Replacing the long-range repulsion in a 12-dot piece of the triangular lattice by a short-range lower bound

The dots, with one orbital each, lie on a triangular grid:

   1   2
 3   4   5   6   7
           8       9
            10  11  12

The 17 nearest-neighbour bonds are 1–2, 3–4–5–6–7, 10–11–12, 1–3, 1–4, 2–4, 2–5, 5–8, 6–8, 7–9, 8–10, 9–11 and 9–12. The Hamiltonian is H = −t Σ hᵢⱼ + U Σ nᵢ↑nᵢ↓ + Σ Vᵢⱼnᵢnⱼ, where hᵢⱼ = Σσ (c†ᵢσ cⱼσ + h.c.) hops along a bond. Here t = 1 and U = 4, so energies are in units of t. The last sum has each pair of dots once. At r spacings apart, Vᵢⱼ is 1/r rounded to 0.01.

E₀ is the lowest energy of this finite extended Hubbard model with four electrons. How much of the repulsion can a short-range model keep, while staying below it as an operator?

Bounds are rounded outwards (lower ones down, upper ones up), and the uniform repulsion W is rounded down. Errors come from the printed numbers.

Up to one-body terms the repulsion is ½Σᵢⱼ Vᵢⱼnᵢnⱼ, with Vᵢᵢ = U. Some of its rows are:
dot 1: 4.00, 1.00, 1.00, 1.00, 0.58, 0.38, 0.28, 0.38, 0.23, 0.28, 0.23, 0.19
dot 2: 1.00, 4.00, 0.58, 1.00, 1.00, 0.58, 0.38, 0.50, 0.29, 0.33, 0.28, 0.23
dot 3: 1.00, 0.58, 4.00, 1.00, 0.50, 0.33, 0.25, 0.38, 0.22, 0.29, 0.23, 0.19
dot 4: 1.00, 1.00, 1.00, 4.00, 1.00, 0.50, 0.33, 0.58, 0.28, 0.38, 0.29, 0.23
dot 5: 0.58, 1.00, 0.50, 1.00, 4.00, 1.00, 0.50, 1.00, 0.38, 0.50, 0.38, 0.29
dot 6: 0.38, 0.58, 0.33, 0.50, 1.00, 4.00, 1.00, 1.00, 0.58, 0.58, 0.50, 0.38

Put xᵢ = nᵢ − ρᵢ, with ρ = (0.41, 0.38, 0.29, 0.49, 0.35, 0.24, 0.21, 0.23, 0.42, 0.21, 0.42, 0.35) rounded from the density of H's numerical ground state, so that Σxᵢ = 0; all eigenvalues below are on such neutral vectors. If V − W is positive semidefinite on them, dropping ½x·(V − W)x can only lower the energy. This is Onsager's argument, and it leaves the repulsion W and a one-body potential. The simpler model's ground state, tried in the full H, also gives an upper bound. A uniform on-site W can be as large as V's least eigenvalue, 2.651, whose charge pattern is (0.27, −0.31, 0.01, −0.33, 0.66, −0.30, 0.22, −0.29, −0.11, 0.20, −0.10, 0.08). With W = 2.65, the dropped term's mean in H's numerical ground state is spread over V's eigenvectors as follows.

eigenvalue v | ⟨x²⟩ along it | ½(v − 2.65)⟨x²⟩
2.651 | 0.3229 | 0.0002
2.658 | 0.2767 | 0.001
2.778 | 0.3570 | 0.023
2.816 | 0.3231 | 0.027
2.917 | 0.3037 | 0.041
3.034 | 0.3405 | 0.065
3.242 | 0.2886 | 0.085
3.536 | 0.2510 | 0.111
3.930 | 0.2005 | 0.128
4.445 | 0.1702 | 0.153
5.910 | 0.0620 | 0.101

A small semidefinite program then chooses, for each of three ranges, a W that is positive semidefinite on neutral vectors and makes that mean nearly least, and V − W ⪰ 0 is checked exactly after rounding. The longest-ranged W is not shown. The table has each entry where some W isn't 0.

dot or pair | V | W on-site | W up to one bond
1 | 4.00 | 2.77 | 3.52
2 | 4.00 | 2.66 | 2.98
3 | 4.00 | 2.80 | 3.66
4 | 4.00 | 2.79 | 3.25
5 | 4.00 | 2.53 | 3.14
6 | 4.00 | 2.59 | 3.19
7 | 4.00 | 2.58 | 3.24
8 | 4.00 | 2.69 | 3.07
9 | 4.00 | 2.72 | 3.31
10 | 4.00 | 2.49 | 3.23
11 | 4.00 | 2.72 | 3.40
12 | 4.00 | 2.98 | 3.50
1–2 | 1.00 | 0 | 0.31
1–3 | 1.00 | 0 | 0.61
1–4 | 1.00 | 0 | 0.43
2–4 | 1.00 | 0 | 0.19
2–5 | 1.00 | 0 | 0.17
3–4 | 1.00 | 0 | 0.50
4–5 | 1.00 | 0 | 0.27
5–6 | 1.00 | 0 | 0.32
5–8 | 1.00 | 0 | 0.32
6–7 | 1.00 | 0 | 0.39
6–8 | 1.00 | 0 | 0.33
7–9 | 1.00 | 0 | 0.37
8–10 | 1.00 | 0 | 0.35
9–11 | 1.00 | 0 | 0.42
9–12 | 1.00 | 0 | 0.46
10–11 | 1.00 | 0 | 0.43
11–12 | 1.00 | 0 | 0.52

Each interacting model's energy is certified by Cholesky factorization in every spin sector, in about 2.8 s. The best determinant found, which breaks spin symmetry with |n↑ − n↓| up to 0.21, gives −6.949, which is 0.388 above the last row's upper bound. Errors are measured from that bound, as shares of this correlation energy.

W | largest eigenvalue of V − W | dropped term's mean in H's state | Σ⟨nᵢ↑nᵢ↓⟩ in the simpler model | E₀ ≥ | E₀ ≤ | lower bound's error
none (Hartree) | 5.91 | 4.573 | 0.34 | −12.246 | −6.801 | 1265%
uniform on-site | 3.26 | 0.735 | 0.18 | −8.104 | −7.300 | 198%
on-site | 3.17 | 0.654 | 0.18 | −8.025 | −7.296 | 177%
up to one bond | 1.60 | 0.182 | 0.17 | −7.524 | −7.332 | 48%
up to two bonds | 0.34 | 0.060 | 0.17 | −7.398 | −7.337 | 16%
all of V | 0.00 | 0.000 | 0.16 | −7.338 | −7.337 | –

Cutting V off in the fluctuations x, while keeping the one-body potential, isn't safe. Taking U alone or U and the bonds' Vᵢⱼ as W leaves least eigenvalues of −1.35 and −1.51 in V − W, and gives energies of about −6.144 and −7.134, both above E₀.